Classical Heisenberg spins on the square-octagon lattice, with J₁, J₂, J₃ and J₄

The infinite square-octagon lattice consists of the integer points (x, y) with exactly one coordinate divisible by 3, with metric R² = x² + y². Each site has a classical unit vector S in three dimensions, and H = Σ J Sᵢ·Sⱼ, counting each pair once, with couplings labelled by symmetry class.

class | R² | example | pairs per site
1 | 1 | (1,0) to (2,0) | 1/2
2 | 2 | (1,0) to (0,1) | 1
3 | 4 | (−1,0) to (1,0) | 1/2
4 | 5 | (2,0) to (0,1) | 2

Bound the ground-state energy per site, E₀, for (J₁, J₂, J₃, J₄) = (20, 11, 6, 5), (−5, 3, 3, −2), (3, −1, 1, −1) and (20, −11, −9, −4).

Decimal bounds are rounded outwards (lower ones down, upper ones up). Gaps come from the printed bounds.

The Luttinger–Tisza method relaxes |S| = 1 on every site to ⟨|S|²⟩ = 1 on average. The energy is then a quadratic form in Fourier modes, so E₀ ≥ min λ(k), where λ is the lowest eigenvalue of Λ = ½ Σ J e^(ik·r), summed over the separations r from one sublattice to another. Here k·r = ux + vy, and the sublattices are those of (0,1), (1,0), (0,2) and (2,0). The nonzero upper entries are
Λ₁₂ = (1/2)J₂ e^(i(u−v)) + (1/2)J₄(e^(i(u+2v)) + e^(i(−2u−v)))
Λ₁₃ = (1/2)J₁ e^(iv) + (1/2)J₃ e^(−2iv)
Λ₁₄ = Λ₂₃ = (1/2)J₂ e^(i(−u−v)) + (1/2)J₄(e^(i(2u−v)) + e^(i(−u+2v)))
Λ₂₄ = (1/2)J₁ e^(iu) + (1/2)J₃ e^(−2iu)
Λ₃₄ = (1/2)J₂ e^(i(−u+v)) + (1/2)J₄(e^(i(2u+v)) + e^(i(−u−2v)))

Symmetric points of the zone, with some exact eigenvalues, are:
k₁ = (0°, 0°): (J₁ − 2J₂ + J₃ − 4J₄)/2, (−J₁ − J₃)/2 (×2), (J₁ + 2J₂ + J₃ + 4J₄)/2
k₂ = (60°, 0°): (−J₁ − J₃)/2, (J₁ − J₃)/2, and two more
k₃ = (60°, 60°): (2J₂ + J₃ − J₁ − 4J₄)/2, (J₁ − J₃)/2 (×2), (J₃ + 4J₄ − J₁ − 2J₂)/2

For (20, 11, 6, 5), in terms of each class's mean C = ⟨Sᵢ·Sⱼ⟩, the energy per site is E = 10C₁ + 11C₂ + 3C₃ + 10C₄ ≥ −34. A squared sum of the spins a, b, c, … of a cluster is never negative, and averaging it over the cluster's symmetry images constrains these means. Brackets give the classes of its pairs. Elaborate squares can do better than simple ones, but are listed only where they match the best bound from λ.
On the square a (0,−1), b (−1,0), c (1,0), d (0,1) [ab, ac, bd, cd in class 2; ad, bc in 3], ⟨|a + b + c + d|²⟩ = 4 + 8C₂ + 4C₃, so L₁ = 1 + 2C₂ + C₃ ≥ 0.
On the 4-site cluster a (0,−1), b (1,0), c (2,0), d (0,1) [bc in 1; ab, bd in 2; ad in 3; ac, cd in 4], ⟨|a + 2b + 2c + d|²⟩ = 10 + 8C₁ + 8C₂ + 2C₃ + 8C₄, so L₂ = 5 + 4C₁ + 4C₂ + C₃ + 4C₄ ≥ 0. So E + 13 = (1/2)L₁ + (5/2)L₂ ≥ 0.
In floating point, λ = −13, −13, −8 at the symmetric points. The least found is −13, at k₁ and k₂.
Collinear spins at azimuth k·r + φ on the site at r (one φ for each sublattice), with k = (0°, 0°), φ = (0°, 180°, 180°, 0°), all at polar angle 90° (as whenever none is given), have C = (−1, 0, −1, 0) and E = −13. So E₀ = −13. Relative to the size of the upper bound, the gaps were 162% (bonds) and 0 (squares). The lower bound used only ⟨|S|²⟩ = 1, so it holds for every mode. The uniform mode has eigenvalue 34, so at magnetization M, E ≥ −13 + 47M², and a field h ≥ 94, which adds −hM, saturates the spins.

For (−5, 3, 3, −2), E = −(5/2)C₁ + 3C₂ + (3/2)C₃ − 4C₄ ≥ −11.
On the sites of L₂, ⟨|a + b − c + d|²⟩ = 4 − 2C₁ + 4C₂ + 2C₃ − 4C₄, so L₃ = 2 − C₁ + 2C₂ + C₃ − 2C₄ ≥ 0.
On the sites of L₂, L₄ = ⟨|a + b − 2c + d|²⟩ = 7 − 4C₁ + 4C₂ + 2C₃ − 8C₄ ≥ 0. So E + 17/4 = L₃ + (1/4)L₄ + (1/2)(1 − C₁) ≥ 0.
Here λ = −2, −4, −4 at the symmetric points. The least found is −4.0417, at k = (42.4°, 42.4°). A grid of N steps along each reciprocal period misses at most B(2π/N)²/8, where B sums bounds on Λ's second derivatives in those phases. With B = 43/9, the grids N = 8, 64, 8192 (refined only where needed, in interval arithmetic) have the least λ = −4.0386, −4.0415, −4.04167, and so prove E₀ ≥ −4.41, −4.0473, −4.0417, in 0.2 s.
Coplanar spins with k = (42.4°, 42.4°), φ = (0°, 0°, −63.1°, −63.1°) have C = (0.93544, 0.07644, −0.84712, 0.16542) and E ≤ −4.0416. So −4.0417 ≤ E₀ ≤ −4.0416. The gaps were 172% (bonds), 5.2% (squares) and 0.0025% (Luttinger–Tisza, all from the grid and rounding).

For (3, −1, 1, −1), E = (3/2)C₁ − C₂ + (1/2)C₃ − 2C₄ ≥ −5.
On a (0,−1), b (3,−1), c (1,0), d (2,0), e (0,1), f (3,1) [cd in 1; ac, bd, ce, df in 2; ae, bf in 3; ad, bc, cf, de in 4; ab, ef in a further class 6′, with R² = 9; af, be in a further class 8, with R² = 13], ⟨|a − b + c − d + e − f|²⟩ = 6 − 2C₁ + 8C₂ + 4C₃ − 8C₄ − 4C₆′ − 4C₈, so 3 − C₁ + 4C₂ + 2C₃ − 4C₄ − 2C₆′ − 2C₈ ≥ 0. On a (0,−1), b (3,−1), c (1,0), d (2,0), e (0,1), f (3,1) [cd in 1; ac, bd, ce, df in 2; ae, bf in 3; ad, bc, cf, de in 4; ab, ef in 6′; af, be in 8], ⟨|4c + 4d − a − b − e − f|²⟩ = 36 + 32C₁ − 32C₂ + 4C₃ − 32C₄ + 4C₆′ + 4C₈, so 9 + 8C₁ − 8C₂ + C₃ − 8C₄ + C₆′ + C₈ ≥ 0. Adding these two with weights 1 and 2 cancels C₆′ and C₈ and leaves L₅ = 21 + 15C₁ − 12C₂ + 4C₃ − 20C₄ ≥ 0. So E + 11/5 = (1/10)L₁ + (1/10)L₅ ≥ 0.
Here λ = −2, −2, −2 at the symmetric points. The least found is −11/5, at k = (33.8°, 33.8°).
Coplanar spins with k = (33.8°, 33.8°), φ = (0°, 180°, 169.2°, −10.8°) have C = (−0.92050, −0.39946, −0.20108, 0.55908) and E ≤ −2.1999. So −11/5 ≤ E₀ ≤ −2.1999. The gaps were 127% (bonds) and 0.0045% (squares, at the level of rounding).

For (20, −11, −9, −4), E = 10C₁ − 11C₂ − (9/2)C₃ − 8C₄ ≥ −67/2.
On (1,0), (2,0), (0,1) [ab in 1; ac in 2; bc in 4], ⟨|2a + b − c|²⟩ = 6 + 4C₁ − 4C₂ − 2C₄, so L₆ = 3 + 2C₁ − 2C₂ − C₄ ≥ 0.
On the sites of L₂, L₇ = ⟨|2b + c − a − d|²⟩ = 7 + 4C₁ − 8C₂ + 2C₃ − 4C₄ ≥ 0.
On the sites of L₆, L₈ = ⟨|a + b − c|²⟩ = 3 + 2C₁ − 2C₂ − 2C₄ ≥ 0. So E + 81/4 = 2L₆ + (1/4)L₇ + (5/2)L₈ + 5(1 − C₃) ≥ 0.
Here λ = −27/2, −19.3661, −35/2 at the symmetric points. The least found is −19.3661, at k₂. With B = 118/9, the grids N = 8, 64, 8192 each have the least λ = −19.36607, and so prove E₀ ≥ −20.4, −19.382, −19.3661.
Coplanar spins with k = (46°, −46°), φ = (0°, −107.5°, −107.5°, 0°) have C = (−0.89493, 0.98182, 0.96363, −0.81904) and E ≤ −17.5333. Coplanar spins, optimized in the 16-site cell with periods (6,0), (0,6) (directions not listed), have C = (−0.67252, 0.74008, 1, 0) and E ≤ −19.3660. So −19.3661 ≤ E₀ ≤ −19.3660. The gaps were 73% (bonds), 4.6% (squares) and 0.00052% (Luttinger–Tisza, all from the grid and rounding).